Casimir bounds for Fe₇Mn₅ as a 12-site fragment of the face-centred cubic lattice

Sites 1, 2, 6, 7, 8, 10, 12 are Fe³⁺ (s = 5/2); sites 3, 4, 5, 9, 11 are Mn²⁺ (s = 5/2). H = Σ J Sᵢ·Sⱼ over 18 bonds (model values, cm⁻¹):
J = 10 on 6–7, 6–10, 10–12
J = 4 on 1–4, 2–3, 2–5, 3–6, 4–6, 5–10, 6–11, 7–11, 8–9, 9–10, 10–11, 11–12
J = 2 on 3–4, 3–5, 5–9
Bound E₀, the lowest of its 2.2×10⁹ energies, by splitting H into solvable pieces.

Bounds, including those in the coupled state's steps, are rounded outwards (lower ones down, upper ones up). Gaps, the slack and its shares come from the printed numbers.

If H is a sum of pieces, E₀ is at least the sum of their lowest eigenvalues. S(A) sums the spins on the sites A, so S(A)² = Σ s(s+1) + 2Σ Sᵢ·Sⱼ. Two such spins of sizes a and b, coupled to c (written a ⊗ b → c), have S(A)·S(B) = [c(c+1) − a(a+1) − b(b+1)]/2. Images are under (1 8)(3 5)(4 9)(6 10)(7 12).

Minimizing each bond, E₀ ≥ −12×4×(5/2)×(5/2 + 1) − 3×2×(5/2)×(5/2 + 1) − 3×10×(5/2)×(5/2 + 1) = −735. That would need S₆·S(3,4,7,10,11) = −5×8.75 = −43.75, below its minimum −33.75.

A star is a site with some of its neighbours. A linear program shares the couplings among stars:
  3 S₆·S(3,7,10,11) ≥ −3×(5/2)×(10 + 1) = −82.5; likewise S₁₀·S(5,6,11,12)
  S₆·S(3,7,11) ≥ −(5/2)×(15/2 + 1) = −21.25; likewise S₁₀·S(5,11,12)
  2 S₆·S(4,7,10) ≥ −2×(5/2)×(15/2 + 1) = −42.5; likewise S₁₀·S(6,9,12)
  3 S₂·S(3,5) ≥ −3×(5/2)×(5 + 1) = −45
  S₃·S(2,5) ≥ −(5/2)×(5 + 1) = −15; likewise S₅·S(2,3)
  2 S₄·S(1,3) ≥ −2×(5/2)×(5 + 1) = −30; likewise S₉·S(5,8)
  2 S₄·S(1,6) ≥ −2×(5/2)×(5 + 1) = −30; likewise S₉·S(8,10)
  4 S₇·S(6,11) ≥ −4×(5/2)×(5 + 1) = −60; likewise S₁₂·S(10,11)
Pairs in several pieces get their full J: 2×2 = 4 on 1–4, 4–6; 3 + 1 = 4 on 2–3, 3–6, 6–11; 2×1 = 2 on 3–5; 4 + 3 + 2 + 1 = 10 on 6–7; 2×3 + 2×2 = 10 on 6–10 (and pairs equivalent by symmetry). So E₀ ≥ −2×82.5 − 2×21.25 − 2×42.5 − 45 − 2×15 − 2×30 − 2×30 − 2×60 = −607.5. No weights do better: ⟨Sᵢ·Sⱼ⟩ = −8.75 on 1–4, 6–7, 8–9, 10–12; −7.5 on 2–3, 2–5, 3–5; −6.25 on 3–4, 3–6, 4–6, 5–9, 5–10, 6–10, 6–11, 7–11, 9–10, 10–11, 11–12 obeys all such inequalities at this energy. But it makes S(2,3,5)² = 26.25 + 2×(−3×7.5) = −18.75, below its minimum 0.75.

Adding triangles:
  S₆·S(3,4,7) ≥ −(5/2)×(15/2 + 1) = −21.25; likewise S₁₀·S(5,9,12)
  S₆·S(3,7,10) ≥ −(5/2)×(15/2 + 1) = −21.25; likewise S₁₀·S(5,6,12)
  S₆·S(4,7,10) ≥ −(5/2)×(15/2 + 1) = −21.25; likewise S₁₀·S(6,9,12)
  2 S₂·S(3,5) ≥ −2×(5/2)×(5 + 1) = −30
  S(2,3,5)² ≥ (1/2)×(3/2) = 0.75
  S(3,4,6)² ≥ (1/2)×(3/2) = 0.75; likewise S(5,9,10)²
  3 S₆·S(7,10) ≥ −3×(5/2)×(5 + 1) = −45; likewise S₁₀·S(6,12)
  2 S(6,7,11)² ≥ 2×(1/2)×(3/2) = 1.5; likewise S(10,11,12)²
  4 S₁·S₄ ≥ −4×(5/2)×(5/2 + 1) = −35; likewise S₈·S₉
Pairs in several pieces get their full J: 2×2 = 4 on 2–3; 2 + 2×1 = 4 on 3–6, 4–6; 4 + 3 + 3×1 = 10 on 6–7; 2×3 + 4×1 = 10 on 6–10 (and pairs equivalent by symmetry). Subtract the squares' s(s+1) terms, 21×8.75 = 183.75. So E₀ ≥ −2×21.25 − 2×21.25 − 2×21.25 − 30 + 0.75 + 2×0.75 − 2×45 + 2×1.5 − 2×35 − 183.75 = −496. Bicliques such as S(3,10)·S(5,6) gain nothing.

S(A)², S(B)² and S(A)·S(B) commute, so mixed pieces are solvable too, bonded or not:
  −0.7 S(3,4)·S(6,7,10) + 0.2 S(3,4)² + 0.4 S(6,7,10)² is least at 5 ⊗ 7/2 → 17/2: −0.7×17.5 + 0.2×30 + 0.4×15.75 = 0.05 [2 images]
  4.2 S₆·S(3,4,7,10) + 0.55 S(3,4,7,10)² is least at 5/2 ⊗ 9 → 13/2: 4.2×(−25) + 0.55×90 = −55.5 [2 images]
  −0.4 S₇·S(3,4,6) + 0.25 S(3,4,6)² is least at 5/2 ⊗ 3/2 → 4: −0.4×3.75 + 0.25×3.75 = −0.5625 [2 images]
  4 S₂·S(3,5) + S(3,5)² is least at 5/2 ⊗ 5 → 5/2: 4×(−15) + 30 = −30
  4 S₁₁·S(6,7) + 2.7 S(6,7)² is least at 5/2 ⊗ 2 → 1/2: 4×(−7) + 2.7×6 = −11.8 [2 images]
  4 S₁·S₄ ≥ −4×(5/2)×(5/2 + 1) = −35; likewise S₈·S₉
  −0.4 S₃·S₁₀ ≥ −0.4×(5/2)×(5/2) = −2.5; likewise S₅·S₆
  −0.4 S₄·S₁₀ ≥ −0.4×(5/2)×(5/2) = −2.5; likewise S₆·S₉
  −1.9 S₆·S₁₂ ≥ −1.9×(5/2)×(5/2) = −11.875; likewise S₇·S₁₀
Pairs in several pieces get their full J: 1.1 + 0.5 + 0.4 = 2 on 3–4; 4.2 + 0.5 − 0.7 = 4 on 3–6, 4–6; 1.1 − 0.4 − 0.7 = 0 on 3–7, 3–10, 4–7, 4–10; 5.4 + 4.2 + 0.8 − 0.4 = 10 on 6–7; 2×4.2 + 2×0.8 = 10 on 6–10; 1.1 + 0.8 − 1.9 = 0 on 6–12 (and pairs equivalent by symmetry). Subtract the squares' s(s+1) terms, 21.9×8.75 = 191.625. So E₀ ≥ 2×0.05 − 2×55.5 − 2×0.5625 − 30 − 2×11.8 − 2×35 − 2×2.5 − 2×2.5 − 2×11.875 − 191.625 = −461.

Any state's mean energy bounds E₀ from above. A collinear state with 2, 4, 7, 8, 10 down frustrates 3–5, 3–6, 5–9, 6–11, 11–12 and gives −3×62.5 − 9×25 − 12.5 + 2×12.5 + 3×25 = −325. In a coupled state Sᵢ acts as gᵢS(A) (projection theorem), with g = 1 at first. Joining A to B adds the energy K times the product S(A)·S(B), where K = Σ J gᵢgⱼ over the bonds between them:
  Align S(5,6,12) to 15/2: g = 1/3.
  S₂ with S₃, 5/2 ⊗ 5/2 → 2: product (6 − 8.75 − 8.75)/2 = −5.75, K = 4, energy −23; g scales by 1/2 and 1/2.
  S(2,3) with S₇, 2 ⊗ 5/2 → 9/2: product (24.75 − 6 − 8.75)/2 = 5, K = 0, energy 0; g scales by (6 + 5)/24.75 = 4/9 and 5/9.
  S(2,3,7) with S₁₁, 9/2 ⊗ 5/2 → 6: product (42 − 24.75 − 8.75)/2 = 4.25, K = 4×(5/9) = 20/9, energy 85/9; g scales by (24.75 + 4.25)/42 = 29/42 and 13/42.
  S(2,3,7,11) with S₄, 6 ⊗ 5/2 → 17/2: product (80.75 − 42 − 8.75)/2 = 15, K = 2×(29/189) = 58/189, energy 290/63; g scales by (42 + 15)/80.75 = 12/17 and 5/17.
  S₁ with S(2,3,4,7,11), 5/2 ⊗ 17/2 → 6: product (42 − 8.75 − 80.75)/2 = −23.75, K = 4×(5/17) = 20/17, energy −475/17; g scales by (8.75 − 23.75)/42 = −5/14 and 19/14.
  S(1,2,3,4,7,11) with S₁₀, 6 ⊗ 5/2 → 17/2: product (80.75 − 42 − 8.75)/2 = 15, K = 4×(247/833) = 988/833, energy 14820/833; g scales by (42 + 15)/80.75 = 12/17 and 5/17.
  S(1,2,3,4,7,10,11) with S(5,6,12), 17/2 ⊗ 15/2 → 1: product (2 − 80.75 − 63.75)/2 = −71.25, K > 4.49729, energy < −320.431; g scales by (80.75 − 71.25)/2 = 19/4 and −15/4.
  S(1…7,10,11,12) with S₈, 1 ⊗ 5/2 → 7/2: product (15.75 − 2 − 8.75)/2 = 2.5, K = 0, energy 0; g scales by (2 + 2.5)/15.75 = 2/7 and 5/7.
  S(1…8,10,11,12) with S₉, 7/2 ⊗ 5/2 → 1: product (2 − 15.75 − 8.75)/2 = −11.25, K = 2×(−5/14) + 4×(5/7) + 4×(95/238) = 445/119, energy < −42.069.
So E₀ ≤ −23 + 85/9 + 290/63 − 475/17 + 14820/833 − 320.431 − 42.069 < −381.60, with S = 1.

method | certified E₀ | relative gap to −412.80
18 bonds | ≥ −735.00 | 78%
+ 96 stars | ≥ −607.50 | 47%
+ 6 triangles | ≥ −496.00 | 20%
+ 3 bicliques | ≥ −496.00 | 20%
17 pieces as above | ≥ −461.00 | 12%
best mixed pieces found on pairs, ≤ 6 connected sites, stars or bicliques (0.8 s) | ≥ −453.98 | 10%
SDP, ⟨O†O⟩ ≥ 0 for O linear in the spins (36 moments, <0.1 s) | ≥ −497.09 | 20%
SDP, O quadratic (1167 moments, 1 s) | ≥ −417.22 | 1.1%
collinear | ≤ −325.00 | 21%
coupled | ≤ −381.60 | 7.6%
matrix-product state (80 multiplets kept, S = 1, 7 s) | ≤ −412.80 | 0

Uncertified ⟨Sᵢ·Sⱼ⟩, averaged over images, in the matrix-product state (coupled state in brackets): −8.17 (−7.51) on 1–4, −5.45 (−4.11) on 2–3, 1.47 (3.16) on 3–4, −0.77 (−2.46) on 3–5, −4.75 (−4.72) on 3–6, −5.06 (−5.59) on 4–6, −6.78 (−6.57) on 6–7, −6.71 (−6.99) on 6–10, −0.05 (−0.26) on 6–11, −3.33 (−1.30) on 7–11. The last split's slack, −412.8 + 461 = 48.2, divides among its pieces by how far their means in that state (from unrounded correlations) exceed their minima:
piece | mean | minimum | share with images
4 S₁₁·S(6,7) + 2.7 S(6,7)² | −2.9 | −11.8 | 37%
−0.7 S(3,4)·S(6,7,10) + 0.2 S(3,4)² + 0.4 S(6,7,10)² | 3.3 | 0.05 | 13%
4.2 S₆·S(3,4,7,10) + 0.55 S(3,4,7,10)² | −52.6 | −55.5 | 12%
−0.4 S₇·S(3,4,6) + 0.25 S(3,4,6)² | 1.8 | −0.5625 | 10%
4 S₁·S₄ | −32.7 | −35 | 10%
−1.9 S₆·S₁₂ | −10.4 | −11.875 | 6%
4 S₂·S(3,5) + S(3,5)² | −27.6 | −30 | 5%
−0.4 S₃·S₁₀ | −1.58 | −2.5 | 4%
−0.4 S₄·S₁₀ | −1.85 | −2.5 | 3%